The Hartree–Fock weight in triplet GeC, from energy moments

GeC has a bond of 1.80 Å, with z pointing from Ge to C. Ĥ is the Coulomb Hamiltonian of 8 electrons (30 more are frozen) in 8 orbitals: 7σ² 8σ² 4π³ 9σ¹ of Hartree–Fock (ROHF) in cc-pVTZ, and the 3 virtual combinations closest to the STO-3G space. Its rounded integrals define a finite-basis problem, not the continuum one. Energies are in mEh, with totals counted from E(ROHF) = −2113.102 Eh. The spin-averaged Fock levels are 7σ −818 (60% on C), 8σ −477 (84% on Ge), 4π −315/−161, 9σ −192 (85% on C), 5π 153/162 and 10σ 490 (62% on Ge). Percentages are uncertified weights of orbitals on atoms and, below, of vectors in excitations i → a of the ROHF determinant (only the largest are listed).

ψ is the lowest of 592 ³B₂ states (in C₂v), with energy E₀. Bound w = |⟨Φ|ψ⟩|², for the ROHF determinant Φ, from its Lanczos coefficients a_k (diagonal) and b_k, which encode its energy moments, and a sharp floor under the second level. Bounds are rounded outwards. Widths are taken from the printed bounds; other table entries, intermediate steps and diagnostics use unrounded values.

As exceptions, (V/D)², the share of the variance and the share of the slack come from the printed numbers.

The second ³B₂ level (37% 8σ → 9σ), rounded down, is β = 52. A verified Cholesky factorization of Ĥ − β plus a rank-one term proves that only ψ lies below it (this step needs the whole matrix, and is not timed below). So w is Φ's whole weight below 52. These are the heaviest excitations in ψ, each with the norm V and mean energy D of its part of ĤΦ, and the first-order weight (V/D)² (all uncertified):
excitation | coupling V | energy D | (V/D)² | weight in ψ
4π² → 5π² | 146 | 619 | 0.056 | 0.038
4π → 5π | 24 | 147 | 0.027 | 0.022
8σ 4π → 9σ 5π | 72 | 614 | 0.014 | 0.018
8σ² → 5π² | 85 | 802 | 0.011 | 0.0093
8σ → 9σ | 0 | – | 0 | 0.0087

Their V² make up 42% of the variance, b₁² = 285.60². With a₁ = 0, Cantelli's inequality gives w ≥ 52²/(52² + 285.60²) ≈ 0.032. Next, a₂ = 1158.27, so the Ritz values are 579.135 ∓ √(579.135² + 285.60²) = −66.59 and 1224.86. As E₀ is below the first, averaging (Ĥ − 1224.86)² in Φ gives w ≤ (285.60² + 1224.86²)/1291.45² ≈ 0.949 (Gauss). For the other side, the pivots of the Lanczos matrix minus β start from d₁ = −52, with d₂ = 1158.27 − 52 + 285.60²/52 = 2674.9. Closing the chain with a* = β + b₂²/d₂ = 52 + 609.98²/2674.9 = 191.1 makes β an eigenvalue, with the levels −200.2, 52 and 1497.5 (Gauss–Radau) and the lowest eigenvector (1, −0.7009, 1.0926). No spectrum with these moments has less weight below β (Chebyshev–Markov–Stieltjes), so w ≥ 1/(1 + 0.7009² + 1.0926²) ≈ 0.372.

Repeating this for 10 steps (2 ms to find a_k and b_k), the lowest levels also enclose E₀ (Lehmann, Ritz). The last column uses the uncertified w = 0.8710:
k | a_k | b_k | d_k | a* | E₀ ≥ | E₀ ≤ | w ≥ | w ≤ | width/(1 − w)
1 | 0 | 286 | −52 | −1517 | −1568.6 | 0 | 0.032 | 1 | 7.5
2 | 1158 | 610 | 2675 | 191 | −200.2 | −66.5 | 0.372 | 0.949 | 4.5
3 | 1781 | 889 | 1590 | 549 | −111.2 | −78.6 | 0.675 | 0.923 | 1.9
4 | 1848 | 937 | 1299 | 728 | −93.9 | −82.7 | 0.798 | 0.908 | 0.85
5 | 1680 | 869 | 952 | 844 | −89.7 | −84.9 | 0.838 | 0.896 | 0.45
6 | 1693 | 885 | 849 | 976 | −88.4 | −86.1 | 0.853 | 0.886 | 0.26
7 | 1959 | 970 | 983 | 1008 | −87.9 | −86.7 | 0.861 | 0.879 | 0.14
8 | 2046 | 915 | 1038 | 858 | −87.55 | −87.07 | 0.8657 | 0.8747 | 0.070
9 | 1952 | 913 | 1094 | 814 | −87.40 | −87.19 | 0.8684 | 0.8728 | 0.034
10 | 2145 | 1168 | 1331 | 1077 | −87.329 | −87.231 | 0.8697 | 0.8721 | 0.019

At k = 3, 79% of the slack is in the lower bound, whose spectrum puts 0.27 at 52. The true second level has 0.0093, and the heaviest excited levels have 0.0093 at 52 (37% 8σ → 9σ), 0.032 at 116 (81% 4π → 5π) and 0.0049 at 507 (28% 4π² → 5π²), uncertified. Lowering β to −18 or −59 would leave w ≥ 0.347 or 0.039. Knowing E₀ = −87.28 would give Eckart's w ≥ 52/139.28 ≈ 0.373, and Gordon's w ≤ 1/(1 + (87.28/285.60)²) ≈ 0.915, and then [0.782, 0.895] at k = 2, [0.843, 0.884] at k = 3 and [0.859, 0.877] at k = 4.

Varying Ge–C, with new orbitals each time:
Ge–C | b₁ | a₂ | b₂ | β | w ≥ (Cantelli) | w at k = 2 | w later | heaviest excitation
1.60 Å | 278 | 1277 | 645 | 71 | 0.061 | [0.447, 0.959] | [0.8933, 0.8973] at k = 9 | 2.7% 4π² → 5π²
1.80 Å | 286 | 1158 | 610 | 52 | 0.032 | [0.372, 0.949] | [0.8684, 0.8728] at k = 9 | 3.8% 4π² → 5π²
2.10 Å | 274 | 964 | 539 | 9 | 0.001 | [0.205, 0.935] | [0.7972, 0.8005] at k = 11 | 6.5% 4π → 5π
2.40 Å | 229 | 821 | 446 | −14 | none | [0.100, 0.937] | [0.6660, 0.6696] at k = 13 | 14% 4π → 5π
2.90 Å | 185 | 775 | 258 | −25 | none | [0.057, 0.952] | [0.5628, 0.5668] at k = 19 | 19% 4π 9σ → 5π 10σ

So w falls at each step from 1.60 Å to 2.90 Å.